TE gap above band 5 of a hexagonal photonic crystal of round holes, with plane group p6mm

Light in the plane of an infinite crystal obeys −∇·(∇H/ε) = (2πν)² H, for the field perpendicular to the plane, where ν is 1 over the vacuum wavelength. The cell is spanned by two unit vectors 120° apart. With centres in fractional coordinates, ε = 1 in discs of radius 0.26 centred at (1/3, 2/3) and (2/3, 1/3); and ε = 16 elsewhere. Bound max ν₅(k) and min ν₆(k) over the Brillouin zone.

Bounds, including that on |k|, are rounded outwards (lower ones down, upper ones up). So are the percentages that bound gap/midgap, which come from the printed bounds on ν.

Wave vectors are listed in the reciprocal basis, so exp(2πi G·r) is periodic for integers G = (h, j), and |G|² = (4/3)[h² + hj + j²]. The discs fill f = 2×π×0.26²/(√3/2) ≈ 0.4905 of the cell. So 1/ε has mean 0.5223 and Fourier coefficients (15/16) × f F S, where F = 2J₁(x)/x at x = 2π|G| × radius, and S is the mean of exp(−2πi G·r) over the centres. These are the first few, with each entry calculated from unrounded values:

G | G² | x | F | S | coefficient
(1, 0) | 4/3 | 1.89 | 0.616 | −0.5 | −0.1417
(1, 1) | 4 | 3.27 | 0.143 | 1 | 0.0659
(2, 0) | 16/3 | 3.77 | 0.013 | −0.5 | −0.0029
(2, 1) | 28/3 | 4.99 | −0.131 | −0.5 | 0.0301
(3, 0) | 12 | 5.66 | −0.116 | 1 | −0.0534
(2, 2) | 16 | 6.53 | −0.044 | 1 | −0.0203
(3, 1) | 52/3 | 6.80 | −0.019 | −0.5 | 0.0044

Write [g] for a function's matrix in the kept plane waves. Ritz's method, with [1/ε], gives upper bounds. By Cauchy–Schwarz, multiplication by a positive g is at least the operator that is [1/g]⁻¹ on those waves and 0 on the rest. Apply that to g = 1/ε − 1/c, with a constant c > 16. The omitted waves then decouple and see ε = c. So replacing [1/ε] by 1/c + [1/g]⁻¹ gives lower bounds, so long as each omitted wave has |k + G|² ≥ cν².

Symmetry and time reversal leave 1/12 of the zone, a triangle with corners Γ = (0, 0), M = (1/2, 0) and K = (1/3, 1/3). There |k| ≤ 0.667, so c = (least omitted |G| − 0.667)²/0.63², rounded down, serves up to ν = 0.63. The usual inverse rule, [ε]⁻¹, is the limit c → ∞, which has no such guarantee. Where a coarse search puts the edges:

waves | next G² | c | ν₅ at M | ν₆ at Γ | ν₆ by the inverse rule | time
19 | 28/3 | 14.3 | ≤ 0.706, no lower bound | ≤ 0.803, no lower bound | 0.563 | 3 ms
61 | 76/3 | 48 | [0.476, 0.536] | [0.551, 0.631] | 0.560 | 9 ms
199 | 76 | 163 | [0.481, 0.510] | [0.560, 0.596] | 0.561 | 50 ms
595 | 676/3 | 518 | [0.482, 0.497] | [0.562, 0.581] | 0.563 | 0.6 s

With 595 waves, the symmetry points and corners have:

k | vacuum ν² | ν₅ | ν₆
Γ | 0, 4/3 (×6) | [0.428, 0.459] | [0.562, 0.581]
M | 1/3 (×2), 1 (×2), 7/3 (×4) | [0.482, 0.497] | [0.570, 0.590]
K | 4/9 (×3), 16/9 (×3) | [0.463, 0.479] | [0.591, 0.609]

The quadratic form is convex in k. So on a triangle, the top Ritz value in the centre's five lowest states is greatest at a corner, and bounds ν₅ from above. Five triangles give ν₅ ≤ 0.509:

corners | its ν there
Γ, (1/4, 0), (1/6, 1/6) | 0.505, 0.472, 0.472
(1/6, 1/6), (1/3, 1/12), K | 0.475, 0.490, 0.504
(1/4, 0), (1/3, 1/12), (1/6, 1/6) | 0.472, 0.490, 0.468
(1/4, 0), M, (1/3, 1/12) | 0.478, 0.509, 0.488
(1/3, 1/12), M, K | 0.493, 0.506, 0.498

For ν₆, take the lower-bound form, replace it by its tangent in k at the centre, and add a large penalty, of rank five, on its own five lowest states there. The least eigenvalue is then at most ν₆², and concave in k, so it's least at a corner. Five triangles give ν₆ ≥ 0.557:

corners | its ν there
Γ, (1/8, 0), (1/12, 1/12) | 0.557, 0.562, 0.562
(1/12, 1/12), (1/4, 0), (1/6, 1/6) | 0.562, 0.563, 0.566
(1/8, 0), (1/4, 0), (1/12, 1/12) | 0.562, 0.564, 0.561
(1/6, 1/6), M, K | 0.561, 0.560, 0.580
(1/4, 0), M, (1/6, 1/6) | 0.564, 0.565, 0.563

Now bisect the worst cell repeatedly, each half keeping its parent's bound if that is better.

triangles | max ν₅ ≤ | min ν₆ ≥ | gap/midgap ≥ | time
1 + 1 | 0.583 | 0.499 | not proved | 0.4 s
5 + 5 | 0.509 | 0.557 | 9.0% | 2.5 s
20 + 20 | 0.497 | 0.562 | 12.2% | 9.6 s

So 0.497 < ν < 0.562 has no TE mode. Conversely ν₅ ≥ 0.482 at M and ν₆ ≤ 0.581 at Γ, which encloses both edges and limits the ratio to 18.7%. Before rounding, the cutoff's uncertainty in those two levels makes up nearly all of the enclosures' combined width. Those two Ritz states hold 94% and 84% of their electric energy where ε = 16.

With 301 waves and other sizes:

radius | max ν₅ | min ν₆
0.215 | [0.437, 0.450] | [0.482, 0.506]
0.245 | [0.464, 0.481] | [0.533, 0.560]
0.275 | [0.480, 0.620] | [0.589, 0.620]